Weighted clusters for the spin-1/2 Heisenberg model on a six-coordinated cubic net, J = (1, 1)

Spins 1/2 sit on an infinite six-coordinated cubic net. Its 3D cell has eight sites (A1 to A8), and A7(0,−1,0) is A7 shifted by (0,−1,0) cells. Each cell's 24 bonds form two symmetry classes:
class 1, J₁ = 1: A1–A7(0,−1,0), A1–A7(−1,−1,0), A1–A7(0,−1,1), A2–A3, A2–A3(−1,1,0), A2–A3(0,1,1), A4–A8(0,0,2), A4–A8(0,1,2), A4–A8(−1,1,2), A5–A6(−2,0,0), A5–A6(−2,1,0), A5–A6(−2,1,1) (making sheets)
class 2, J₂ = 1: A1–A2, A1–A4, A1–A5, A2–A4, A2–A5, A3–A6, A3–A7, A3–A8, A4–A5, A6–A7, A6–A8, A7–A8 (making tetrahedra)
H = Σ J Sᵢ·Sⱼ counts each bond once, with ħ = 1. Bound the ground-state energy per site, e.

Bounds are rounded outwards (lower ones down, upper ones up). Gaps and percentages come from the printed numbers.

Let c₁, c₂ be the means of ⟨S·S⟩ over each class. Then e = 1.5 c₁ + 1.5 c₂. Adding angular momenta shows 3c₁ + 3c₂ ≥ −2 on a six-arm star (A1, A2, A4, A5, A7(0,−1,0), A7(−1,−1,0), A7(0,−1,1)). Multiplying by 0.5 gives e ≥ −1.0000.

Any state bounds e from above. These repeat a unit along the given cell vectors, perhaps with commuting or disjoint gates on top, so that interval arithmetic can evaluate them on the infinite lattice.
optimized unit | repeated by | e ≤
eight unentangled spins | (1,0,0) (0,1,0) (0,0,1) | −0.5 + 10⁻⁶
eight spins with 24 commuting gates exp(−iθSᶻSᶻ), one a bond, in local axes | (1,0,0) (0,1,0) (0,0,1) | −0.6565
one 16-site cluster | (1,0,0) (1,−1,1) (0,1,1) | −0.5815
one 16-site cluster joined by four 4-site gates | (1,0,0) (1,−1,1) (0,1,1) | −0.6356

For Anderson's cluster bound, spread one cell's total couplings, 12 for c₁ and 12 for c₂, over the matching terms in a cluster, to make an operator W. Averaged over its symmetry copies, ⟨W⟩ = 8e in the ground state, so e ≥ λ/8 for its lowest eigenvalue λ. The weights can be tuned, and other terms added with weights that cancel over equivalent places, since neither changes that average. These are six of 44 clusters tried with tuned weights, each the best trade-off of bound and simplicity in its size range, except III, picked as a weaker contrast:
I, A1 with four of its six neighbours: A1, A2, A7(0,−1,0), A4, A5
II, A1 with its six neighbours: A1, A2, A4, A5, A7(0,−1,0), A7(−1,−1,0), A7(0,−1,1)
III, a class-2 bond with four of its eight neighbours and two further sites: A1, A2, A4, A5, A3, A7(0,−1,0), A6(−2,1,1), A8(−1,1,2)
IV, a class-2 bond with its eight neighbours and one further site: A1, A2, A7(0,−1,0), A3, A4, A5, A3(−1,1,0), A3(0,1,1), A3(0,−1,0), A7(−1,−1,0), A7(0,−1,1)
V, a class-2 triangle with nine of its ten neighbours: A1, A2, A5, A4, A3(−1,1,0), A6(−2,1,0), A7(−1,−1,0), A7(0,−1,0), A3, A6(−2,0,0), A7(0,−1,1), A3(0,1,1)
VI, a class-2 tetrahedron with its twelve neighbours: A1, A2, A4, A5, A3, A7(0,−1,0), A3(−1,1,0), A3(0,1,1), A6(−2,0,0), A7(−1,−1,0), A7(0,−1,1), A8(0,0,2), A6(−2,1,0), A8(0,1,2), A6(−2,1,1), A8(−1,1,2)

The table has certified lower bounds on e, with the number of free weights in brackets. The gap is from a row's best bound to the best trial state's energy, relative to that energy's magnitude, 0.6565.
cluster | sites | bonds by class | equal weights | tuned weights | added pair terms | added four-site terms | gap | seconds
I | 5 | 1+6 | −1.3210 | −1.2013 (3) | none free | −1.2013 (4) | 83% | <0.1
II | 7 | 3+6 | −0.8592 | −0.7978 (1) | none free | none free | 22% | <0.1
III | 8 | 4+6 | −1.2013 | −1.2013 (1) | none free | −1.2013 (2) | 83% | 0.2
IV | 11 | 6+7 | −0.9429 | −0.7904 (7) | −0.7882 (20) | not run | 20% | 0.4
V | 12 | 8+6 | −0.8049 | −0.7853 (6) | −0.7774 (27) | not run | 18% | 0.6
VI | 16 | 12+6 | −0.7745 | none free | none free | not run | 18% | 5
The 7 sites of II beat the 8 of III by 0.4035.

Number the sites of VI from 1 to 16. Equal weights put 1 for c₁ on 1–6, 1–10, 1–11, 2–5, 2–7, 2–8, 3–12, 3–14, 3–16, 4–9, 4–13, 4–15; 2 for c₂ on 1–2, 1–3, 1–4, 2–3, 2–4, 3–4. For total Sᶻ = 0, 1, 2, 3, 4, W's lowest levels are −6.1954, −6.1341, −6.0365, −5.8668, −5.6667, and no other sector goes below the least of them. Interval Cholesky factorization proves W ≥ −6.1955, so e ≥ −0.7745.

So −0.7745 ≤ e ≤ −0.6565, which is 0.1565 to 0.2745 below the unentangled state's −0.5.
uncertified mean | optimum of cluster VI | best trial state | difference × coefficient in e
c₁ | −0.3760 | −0.3153 | 0.0911
c₂ | −0.1403 | −0.1224 | 0.0269
The last column adds up to 0.1180, which is cluster VI's gap.

Retuning cluster V, without added terms, at other values of J₂ gives these bounds, beside its uncertified means:
J₂ | e ≥ | c₁ | c₂
0.25 | −0.6516 | −0.41 | −0.09
0.5 | −0.6887 | −0.40 | −0.11
0.75 | −0.7339 | −0.39 | −0.13
1.25 | −0.8417 | −0.37 | −0.16
1.5 | −0.9024 | −0.35 | −0.17
2 | −1.0348 | −0.32 | −0.19
Used as a trial state at another J₂, the original ground state has energy e + (1.5 c₂)(J₂ − 1), which can't be below that row's bound. Since e ≤ −0.6565, J₂ = 2 gives c₂ ≥ (−1.0348 + 0.6565)/1.5 ≥ −0.253 and J₂ = 0.25 gives c₂ ≤ (−0.6516 + 0.6565)/(−1.125) ≤ −0.004.